Enclosing the natural occupation numbers of the perylene radical cation

The perylene radical cation, C₂₀H₁₂⁺, has the SMILES c1cc2cccc3c4cccc5cccc(c(c1)c23)c54 when neutral, whose order numbers its heavy atoms. It is held planar, with these (y, z) in Å and their images under y → −y and z → −z: C1 (−2.43, −2.87), C2 (−1.23, −3.56), C3 (0, −2.86), C6 (2.44, −1.48), C7 (1.25, −0.73), C19 (0, −1.43). Hydrogens lie on the outer bisectors, with C–H = 1.09 Å. Ĥ is the Coulomb Hamiltonian of 19 π electrons (112 more are frozen) in 12 orbitals: π₁² π₂² π₃² π₄² π₅² π₆² π₇² π₈² π₉² π₁₀¹ of Hartree–Fock (ROHF) in 6-31G, and the lowest 2 of the 10 virtual π combinations closest to the STO-3G space. Its rounded integrals define a finite-basis problem, not the continuum one. Energies are in mEh, with totals counted from E(ROHF) = −763.916 Eh. The spin-averaged Fock levels are π₁ −708 (11% each on C19 and C20), π₂ −660 (12% each on C12 and C3), π₃ −616, π₄ −570, π₅ −565 (10% each on C12 and C3), π₆ −472 (10% each on C12 and C3), π₇ −469 (21% each on C19 and C20), π₈ −463 (13% each on C12 and C3), π₉ −461, π₁₀ −289, π₁₁ −38 and π₁₂ 68 (21% each on C19 and C20). Percentages are uncertified weights of orbitals on atoms and, below, of vectors in excitations i → a of the ROHF determinant (only the largest are listed).

ψ is the lowest of 2130 ²Au states (in D₂h), and n₁ ≥ … ≥ n₁₂ are the eigenvalues of its spin-summed one-electron density matrix. Given sharp floors L under its energy and β under the next level, bound them from the energies E and occupations of trial states φ: Ritz vectors in the Hartree–Fock determinant's Krylov spaces. Bounds are rounded outwards. Widths are taken from the printed bounds; other table entries, intermediate steps and diagnostics use unrounded values.

As an exception, sums of occupations come from their rounded bounds. The margin (±) from Weyl's inequality is rounded up.

The second ²Au level (87% π₄ → π₁₀), rounded down, is β = 169. A verified Cholesky factorization of Ĥ − β plus a rank-one term proves that only ψ lies below it (this step needs the whole matrix, and is not timed below). A converged Temple bound gives L ≈ −27.6251. By Eckart, the angle between φ and ψ has sin²θ ≤ (E − L)/(β − L). Half of any orbital's occupation is a probability, sin²α, and no measurement separates two states by more than their angle, so α moves by at most θ. By min–max this holds for each n_k.

Krylov 4 lies 0.27104 above L, so θ ≤ arcsin √(0.27104/196.625) ≈ 0.03714. Its n₁₁ = 0.0334 has α = 0.1296, so ψ's lies between 2 sin²(0.1296 − θ) and 2 sin²(0.1296 + θ), in [0.017, 0.056]. Its n₉ = 1.9782 has α = 1.4663, so ψ's lies between 2 sin²(1.4663 − θ) and 2 sin²(1.4663 + θ), in [1.960, 1.991]. Weyl's inequality with the trace distance gives only n₁₁ = 0.0334 ± 0.0743, which does not even prove it positive. The last column divides by the uncertified true n₁₁ = 0.0362.
φ | dimension | ms to find φ | E − L | θ ≤ | true θ (uncertified) | n₉ of φ | of ψ | n₁₁ of φ | of ψ | width/n₁₁
ROHF | 1 | <0.1 | 27.6 | 0.385 | 0.21 | 2 | [1.718, 2] | 0 | [0, 0.282] | 7.8
Krylov 2 | 2 | 5 | 3.46 | 0.134 | 0.081 | 1.9882 | [1.913, 2] | 0.0232 | [0, 0.114] | 3.1
Krylov 4 | 4 | 9 | 0.271 | 0.0372 | 0.026 | 1.9782 | [1.960, 1.991] | 0.0334 | [0.017, 0.056] | 1.1
Krylov 6 | 6 | 12 | 0.0271 | 0.0118 | 0.0086 | 1.9761 | [1.970, 1.981] | 0.0356 | [0.029, 0.043] | 0.39
Krylov 8 | 8 | 15 | 0.00343 | 0.00418 | 0.0033 | 1.9757 | [1.9738, 1.9775] | 0.0362 | [0.0339, 0.0385] | 0.13
Krylov 12 | 12 | 22 | 7.42×10⁻⁵ | 0.000615 | 0.00041 | 1.9755 | [1.97527, 1.97582] | 0.0362 | [0.03586, 0.03652] | 0.018

With Krylov 12's θ ≤ 0.000615, the largest occupations are:
occupation | φ's natural orbital | in φ | α | in ψ
n₁ | 94% π₁ | 1.99872 | 1.54551 | [1.99865, 1.99879]
n₂ | 93% π₂ | 1.99838 | 1.54235 | [1.99831, 1.99846]
n₃ | 99% π₃ | 1.99771 | 1.53699 | [1.99763, 1.99780]
n₄ | 100% π₄ | 1.99595 | 1.52579 | [1.99584, 1.99607]
n₅ | 96% π₅ | 1.99485 | 1.52001 | [1.99472, 1.99498]
n₆ | 64% π₇ | 1.99347 | 1.51363 | [1.99333, 1.99362]
n₇ | 98% π₆ | 1.98819 | 1.49388 | [1.98800, 1.98838]
n₈ | 70% π₈ | 1.98300 | 1.47848 | [1.98277, 1.98323]
n₉ | 99% π₉ | 1.97555 | 1.46000 | [1.97527, 1.97582]
n₁₀ | 100% π₁₀ | 1.01383 | 0.79231 | [1.0125, 1.0151]
n₁₁ | 100% π₁₁ | 0.03619 | 0.13493 | [0.03586, 0.03652]

The weak occupations, from n₁₁ on and including those not shown, add up to [0.0597, 0.0610], while 19 less the others gives [0.0577, 0.0630]. Between 0.02 and 1.98, a common rule for choosing active orbitals, lie n₉ to n₁₂, and provably no others. Lowering L by 0.1 would widen n₁₁ to [0.025, 0.050], by 1 to [0.008, 0.084] and by 10 to [0, 0.244].